A particle in a polyomino of 18 squares

· A B C · ·
· D E F · ·
G H I · · ·
J K L M N O
· P Q R · ·

A to R are unit squares. Bound the lowest eigenvalue λ of the continuum −∇² in the lettered region, with ψ = 0 on its walls. Is the five-point finite-difference eigenvalue a bound here?

Bounds are rounded outwards (lower ones down, upper ones up). Gaps and percentages come from the printed bounds.

Enlarging the region lowers λ, so the enclosing 6×5 box gives λ ≥ π²(1/36 + 1/25) ≥ 0.6689. Rounding it into a disc of the same area 18 also lowers it (Faber–Krahn), so λ ≥ 2.4048²π/18 ≥ 1.009. Along a wall-to-wall chord of length ℓ, the kinetic energy is at least π²/ℓ² per unit probability. Summed over the axis-parallel chords through a point, 1/ℓ² is 1/36 + 1/25 = 61/900 in K and L; 1/25 + 1/9 = 34/225 in A, B, D, E, H, I, P and Q; 1/36 + 1/4 = 5/18 in J and M; 1/9 + 1/4 = 13/36 in C, F, G and R; 1/36 + 1 = 37/36 in N and O. So λ ≥ 61π²/900 ≥ 0.6689.

The inscribed 2×5 rectangle ABDEHIKLPQ gives λ ≤ 29π²/100 ≤ 2.863. A better trial state mixes the normalized ground states of four rectangles, each extended by zero: u₁ on ABDEHIKLPQ (2×5, level 2.863), u₂ on ABCDEF (3×2, level 3.565), u₃ on GHIJKL (3×2, level 3.565) and u₄ on KLMPQR (3×2, level 3.565). Where they overlap, (∫uᵢuⱼ, ∫∇uᵢ·∇uⱼ) is (0.369, 0.551) for u₁u₂ and u₁u₄; (0.597, 0.892) for u₁u₃; (0.193, −0.458) for u₃u₄. These are rounded to the safe side, and ψ = 5u₁ + u₂ + 4u₃ + 4u₄ has ∫ψ² ≥ 106.506 and ∫|∇ψ|² ≤ 237.794, so λ ≤ 2.233.

Hersch's method gives each shared edge its own number p, and adds p∫ψ² over that edge to the energy on one side and −p∫ψ² on the other, which changes nothing in total. Each square then separates into intervals with these Robin coefficients at their ends (∞ at walls), and λ is at least the lowest square's level. The table gives each interval's two coefficients and its ground state, with rounded constants and coordinates measured within the square, and adds up the exact levels, each rounded down.

square | x ends: ground state | y ends: ground state | level ≥
A | (∞, −0.5): sin(1.17x) | (−0.8, ∞): sin(0.759(1−y)) | 1.358 + 0.576 = 1.934
B | (0.5, 0.8): cos(1.08x − 0.44) | (−0.8, ∞): sin(0.759(1−y)) | 1.155 + 0.576 = 1.731
C | (−0.8, ∞): sin(0.759(1−x)) | (−0.6, ∞): sin(1.05(1−y)) | 0.576 + 1.108 = 1.684
D | (∞, 0): sin(πx/2) | (−0.8, 0.8): exp(−0.8y) | 2.467 − 0.640 = 1.827
E | (0, 1.5): cos(0.988x) | (0.1, 0.8): cos(0.863y − 0.12) | 0.976 + 0.744 = 1.720
F | (−1.5, ∞): sinh(1.29(1−x)) | (∞, 0.6): sin(1.88y) | −1.659 + 3.533 = 1.874
G | (∞, −1.2): sinh(0.790x) | (0, ∞): cos(πy/2) | −0.625 + 2.467 = 1.842
H | (1.2, 0.1): cos(0.985x − 0.88) | (0.1, 0.8): cos(0.863y − 0.12) | 0.969 + 0.744 = 1.713
I | (−0.1, ∞): sin(1.50(1−x)) | (−0.4, −0.1): cosh(0.740(1−y) − 0.14) | 2.263 − 0.549 = 1.714
J | (∞, −1.2): sinh(0.790x) | (∞, 0): sin(πy/2) | −0.625 + 2.467 = 1.842
K | (1.2, 0.1): cos(0.985x − 0.88) | (1.2, −0.1): cos(0.841y − 0.96) | 0.969 + 0.707 = 1.676
L | (−0.1, 1.4): sin(0.892(1−x) + 0.57) | (0.6, 0.4): cos(0.956y − 0.56) | 0.795 + 0.914 = 1.709
M | (−1.4, 2.8): sinh(1.33(1−x) + 0.52) | (0.6, ∞): sin(1.88(1−y)) | −1.776 + 3.533 = 1.757
N | (−2.8, 2.8): exp(−2.8x) | (∞, ∞): sin(πy) | −7.840 + 9.869 = 2.029
O | (−2.8, ∞): sinh(2.78(1−x)) | (∞, ∞): sin(πy) | −7.720 + 9.869 = 2.149
P | (∞, 0): sin(πx/2) | (∞, −1.2): sinh(0.790y) | 2.467 − 0.625 = 1.842
Q | (0, 0.8): cos(0.791x) | (∞, −0.6): sin(1.05y) | 0.625 + 1.108 = 1.733
R | (−0.8, ∞): sin(0.759(1−x)) | (∞, −0.6): sin(1.05y) | 0.576 + 1.108 = 1.684

Hence λ ≥ 1.676, set by K. Subdividing tightens this. Each row below uses the optimal p on its grid for the lower bound, and Rayleigh–Ritz with piecewise biquadratic functions for the upper one. Graded parts grow as 1:3:5:… from both ends.

parts per side | numbers p | functions | lower | upper | gap/upper | time
1 | 24 | 49 | 1.732 | 1.945 | 11% | 8 ms
2 equal | 120 | 241 | 1.815 | 1.924 | 5.7% | 20 ms
4 equal | 528 | 1057 | 1.865 | 1.916 | 2.7% | 40 ms
8 equal | 2208 | 4417 | 1.890 | 1.912 | 1.2% | 0.1 s
8 graded | 2208 | 4417 | 1.898 | 1.911 | 0.68% | 0.1 s
16 graded | 9024 | 18049 | 1.9064 | 1.9099 | 0.18% | 1.0 s

The certificate's 1.676 closes 74% of the gap between Faber–Krahn's 1.009 and the upper bound 1.9099.

On a box, the five-point Laplacian always underestimates λ. On this region it gives, in floating point:

spacing | inner points | eigenvalue | verdict
1/2 | 49 | 2.0057 | too high
1/3 | 127 | 1.9740 | too high
1/4 | 241 | 1.9564 | too high
1/6 | 577 | 1.9387 | too high
1/8 | 1057 | 1.9302 | too high
1/12 | 2449 | 1.9221 | too high
1/16 | 4417 | 1.9183 | too high
1/24 | 10081 | 1.9149 | too high

So it is not a lower bound here.